Enclosing the natural occupation numbers of trans-HSiSH

HSiSH is a chain H–Si–S–H′ with dihedral angle τ (0° is cis), with z pointing from Si to S and H in the yz plane on the +y side. It has Si–H = 1.53 Å, Si–S = 2.15 Å, S–H′ = 1.36 Å, ∠HSiS = 90°, ∠H′SSi = 98° and τ = 180°. Ĥ is the Coulomb Hamiltonian of 8 electrons (24 more are frozen) in 8 orbitals: 11a′² 12a′² 3a″² 13a′² of Hartree–Fock (RHF) in cc-pVDZ, and the 4 virtual combinations closest to the STO-3G space. Its rounded integrals define a finite-basis problem, not the continuum one. Energies are in mEh, with totals counted from E(RHF) = −687.612 Eh. The Fock levels are 11a′ −525 (60% on S), 12a′ −456 (42% on S), 3a″ −396 (91% on S), 13a′ −340 (71% on Si), 4a″ 130 (91% on Si), 14a′ 315 (66% on Si), 15a′ 399 and 16a′ 456 (58% on Si). Percentages are uncertified weights of orbitals on atoms and, below, of vectors in excitations i → a of the RHF determinant (only the largest are listed).

ψ is the lowest of 924 ¹A′ states (in Cs), and n₁ ≥ … ≥ n₈ are the eigenvalues of its spin-summed one-electron density matrix. Given sharp floors L under its energy and β under the next level, bound them from the energies E and occupations of trial states φ: Ritz vectors in the Hartree–Fock determinant's Krylov spaces. Bounds are rounded outwards. Widths are taken from the printed bounds; other table entries, intermediate steps and diagnostics use unrounded values.

As an exception, sums of occupations come from their rounded bounds. The margin (±) from Weyl's inequality is rounded up.

The second ¹A′ level (84% 3a″ → 4a″), rounded down, is β = 233. A verified Cholesky factorization of Ĥ − β plus a rank-one term proves that only ψ lies below it (this step needs the whole matrix, and is not timed below). A converged Temple bound gives L ≈ −34.9301. By Eckart, the angle between φ and ψ has sin²θ ≤ (E − L)/(β − L). Half of any orbital's occupation is a probability, sin²α, and no measurement separates two states by more than their angle, so α moves by at most θ. By min–max this holds for each n_k.

Krylov 4 lies 0.64320 above L, so θ ≤ arcsin √(0.64320/267.930) ≈ 0.04902. Its n₅ = 0.0234 has α = 0.1084, so ψ's lies between 2 sin²(0.1084 − θ) and 2 sin²(0.1084 + θ), in [0.007, 0.050]. Its n₄ = 1.9729 has α = 1.4542, so ψ's lies between 2 sin²(1.4542 − θ) and 2 sin²(1.4542 + θ), in [1.945, 1.991]. Weyl's inequality with the trace distance gives only n₅ = 0.0234 ± 0.0980, which does not even prove it positive. The last column divides by the uncertified true n₅ = 0.0278.
φ | dimension | ms to find φ | E − L | θ ≤ | true θ (uncertified) | n₄ of φ | of ψ | n₅ of φ | of ψ | width/n₅
RHF | 1 | <0.1 | 34.9 | 0.370 | 0.20 | 2 | [1.739, 2] | 0 | [0, 0.261] | 9.4
Krylov 2 | 2 | 2 | 4.23 | 0.127 | 0.087 | 1.9819 | [1.903, 2] | 0.0171 | [0, 0.095] | 3.4
Krylov 4 | 4 | 4 | 0.643 | 0.0491 | 0.038 | 1.9729 | [1.945, 1.991] | 0.0234 | [0.007, 0.050] | 1.5
Krylov 6 | 6 | 6 | 0.135 | 0.0225 | 0.018 | 1.9686 | [1.956, 1.979] | 0.0272 | [0.017, 0.039] | 0.79
Krylov 8 | 8 | 9 | 0.0301 | 0.0106 | 0.0088 | 1.9682 | [1.962, 1.974] | 0.0282 | [0.023, 0.034] | 0.40
Krylov 12 | 12 | 12 | 0.000704 | 0.00163 | 0.0010 | 1.9689 | [1.9680, 1.9697] | 0.0279 | [0.0271, 0.0287] | 0.058

With Krylov 12's θ ≤ 0.00163:
occupation | φ's natural orbital | in φ | α | in ψ
n₁ | 100% 3a″ | 1.9873 | 1.4910 | [1.9867, 1.9878]
n₂ | 72% 11a′ | 1.9872 | 1.4909 | [1.9867, 1.9878]
n₃ | 77% 12a′ | 1.9821 | 1.4761 | [1.9815, 1.9828]
n₄ | 93% 13a′ | 1.9689 | 1.4457 | [1.9680, 1.9697]
n₅ | 100% 4a″ | 0.0279 | 0.1183 | [0.0271, 0.0287]
n₆ | 97% 14a′ | 0.0222 | 0.1055 | [0.0215, 0.0229]
n₇ | 69% 15a′ | 0.0128 | 0.0802 | [0.0123, 0.0134]
n₈ | 69% 16a′ | 0.0116 | 0.0762 | [0.01109, 0.01208]

The weak occupations, from n₅ on, add up to [0.0719, 0.0771], while 8 less the others gives [0.0719, 0.0771]. Between 0.02 and 1.98, a common rule for choosing active orbitals, lie n₄ to n₆, and provably no others. Lowering L by 0.1 would widen n₅ to [0.019, 0.038], by 1 to [0.006, 0.064] and by 10 to [0, 0.186].

Varying Si–S, with new orbitals, Krylov 12 gives:
Si–S | E − L | β − L | θ ≤ | n₄ of φ | of ψ | n₅ of φ | of ψ
1.90 Å | 0.000217 | 329 | 0.000813 | 1.9721 (13a′) | [1.97167, 1.97244] | 0.0276 (4a″) | [0.02723, 0.02800]
2.15 Å | 0.000704 | 268 | 0.00163 | 1.9689 (13a′) | [1.9680, 1.9697] | 0.0279 (4a″) | [0.0271, 0.0287]
2.50 Å | 0.00353 | 202 | 0.00419 | 1.9613 (13a′) | [1.9589, 1.9636] | 0.0352 (14a′) | [0.0329, 0.0374]
2.90 Å | 0.0147 | 149 | 0.00991 | 1.9417 (13a′) | [1.934, 1.949] | 0.0587 (14a′) | [0.052, 0.066]
3.40 Å | 0.0102 | 111 | 0.00958 | 1.9048 (13a′) | [1.896, 1.913] | 0.0974 (14a′) | [0.089, 0.106]